Young-diagram inequalities for an SU(3) strip with five sites and two triangles per cell

For each n ∈ ℤ, the sites aₙ, bₙ, cₙ, dₙ and fₙ have three states (colours), P swaps two sites, and

H = Σₙ [P(aₙ, bₙ) + P(aₙ, cₙ) + P(bₙ, dₙ) + P(cₙ, dₙ) + P(bₙ, cₙ) + P(cₙ, fₙ) + P(fₙ, bₙ₊₁)].

Bound the ground-state energy per cell, e, in exact rationals.

Bounds and percentage ranges are rounded outwards (lower ends down, upper ends up), but values after ≈ are rounded to the nearest. The gap and percentages come from the printed bounds.

Averaged over n, let x = ⟨P(aₙ, bₙ) + P(aₙ, cₙ) + P(bₙ, dₙ) + P(cₙ, dₙ)⟩/4, y = ⟨P(bₙ, cₙ)⟩ and z = ⟨P(cₙ, fₙ) + P(fₙ, bₙ₊₁)⟩/2, so that e = 4x + y + 2z. A block here is two groups of sites, with one coupling inside each and one between them. The sum P(A) of all swaps in a group equals Σ(column − row) over the boxes of its Young diagram, which has at most three rows and is written by row lengths. The swaps across are P(A; B) = P(A ∪ B) − P(A) − P(B), and α⊗β → γ gives the diagrams of A, B and A ∪ B. A block's lowest level, averaged over its images under the lattice's symmetries, is a linear inequality on the means, and a linear program combines these.

Single bonds give x ≥ −1, y ≥ −1 and z ≥ −1, so e ≥ −4 − 1 − 2 = −7. Such blocks of three gain nothing in x, y and z alone.

Blocks of four sites:
- P(a₁, d₁; b₁, c₁) is least for [11]⊗[2] → [211], at −2 + 1 − 1 = −2, tied with [2]⊗[11] → [211] and [2]⊗[2] → [22], so x ≥ −1/2 (the last optimum had −1).
- P(b₁, d₁, f₁; c₁) is least for [21]⊗[1] → [211], at −2 − 0 = −2, so x + y + z ≥ −2 (was −3).
Then e = 3x + (x + y + z) + z ≥ −3/2 − 2 − 1 = −9/2 = −4.5. An optimal point is x = −1/2, y = −1/2, z = −1.

Blocks of five sites:
- P(a₁, b₁, d₁, f₁; c₁) is least for [22]⊗[1] → [221], at −2 − 0 = −2, tied with [31]⊗[1] → [311], so 2x + y + z ≥ −2 (was −5/2).
Then e = 2x + (2x + y + z) + z ≥ −1 − 2 − 1 = −4. An optimal point is x = −1/2, y = 0, z = −1. Such blocks of six gain nothing in x, y and z alone.

Bring in the uncoupled p = ⟨P(cₙ, bₙ₊₁)⟩, which must cancel in the end:
- P(a₁, b₁, d₁, f₁, b₂; c₁) is least for [32]⊗[1] → [321], at 0 − 2 = −2, tied with [41]⊗[1] → [411], so 2x + y + z + p ≥ −2.
- 2P(c₁, b₂; f₁) − P(c₁, b₂) is least for [11]⊗[1] → [111], at 2(−3 + 1) − (−1) = −3, tied with [2]⊗[1] → [21], so 4z − p ≥ −3.
Then e = 2x + (3/4)(2x + y + z) + (1/4)(2x + y + z + p) + (1/4)(4z − p) ≥ −1 − 3/2 − 1/2 − 3/4 = −15/4 = −3.75. An optimal point is x = −1/2, y = −1/4, z = −3/4, p = 0.

All two-group blocks of up to six among seven consecutive sites (ordered a₁, b₁, c₁, d₁, f₁, a₂, …), with 15 unknowns, stay at −15/4. The uncoupled p was picked with hindsight, by trying subsets of the means in this program's certificate.

From above, take products of antisymmetrized blocks. A swap is −1 inside one, and between blocks its mean is the chance of equal colours. Periods of 1 and 2 cells were searched.
- Single sites, repeated every cell: give colour 1 to a₁, d₁, f₁, colour 2 to b₁ and colour 3 to c₁. Then x = 0, y = 0 and z = 0, so e ≤ 0.
- Pairs, repeated every two cells: antisymmetrize a₁b₁ in colours {1, 2}, c₁d₁ in colours {1, 3}, a₂b₂ in colours {1, 3} and c₂d₂ in colours {1, 2}; give colour 2 to f₁ and colour 3 to f₂. Then x = (−4×1 + 4×1/4)/8 = −3/8, y = 1/4 and z = 0, so e ≤ −5/4 = −1.25.
- Up to three sites, repeated every two cells: antisymmetrize b₁c₁d₁ in a singlet, f₁a₂b₂ in a singlet and c₂d₂f₂ in a singlet; give colour 1 to a₁. Then x = (4×1/3 − 4×1)/8 = −1/3, y = (−1 + 1/3)/2 = −1/3 and z = (2×1/3 − 2×1)/4 = −1/3, so e ≤ −7/3 ≈ −2.3333.

Numerically, weighted clusters of 9 sites certify e ≥ −3.476 (0.4 s for the best cluster tried), and a matrix-product state of bond dimension 32 certifies e ≤ −3.277 (3 s). The gap between the rational bounds −15/4 and −7/3 is 1.42, about 25% of the best upper bound's depth below the infinite-temperature energy of 7/3. By the numerical bounds, the rational lower bound's own error is 19 to 34% of that gap.

The matrix-product state has x = −0.4784, y = −0.4158, z = −0.4741 and p = 0.3844 (uncertified). Its excess over −15/4, which includes its own error, is the sum of each inequality's slack times its multiplier:

inequality | slack | multiplier | product
x ≥ −1/2 | 0.0216 | 2 | 0.0432
2x + y + z ≥ −2 | 0.1533 | 3/4 | 0.1150
2x + y + z + p ≥ −2 | 0.5377 | 1/4 | 0.1344
4z − p ≥ −3 | 0.7192 | 1/4 | 0.1798

These products, from the rounded means, add up to 0.4724.

With coupling J on the z bonds, e = 4x + y + 2Jz. Leaving out the uncoupled pairs, the inequalities above give:

J | optimal x, y, z | e ≥
0 to 1/2 | −1/2, −1, 0 | −3
1/2 to 4 | −1/2, 0, −1 | −2 − 2J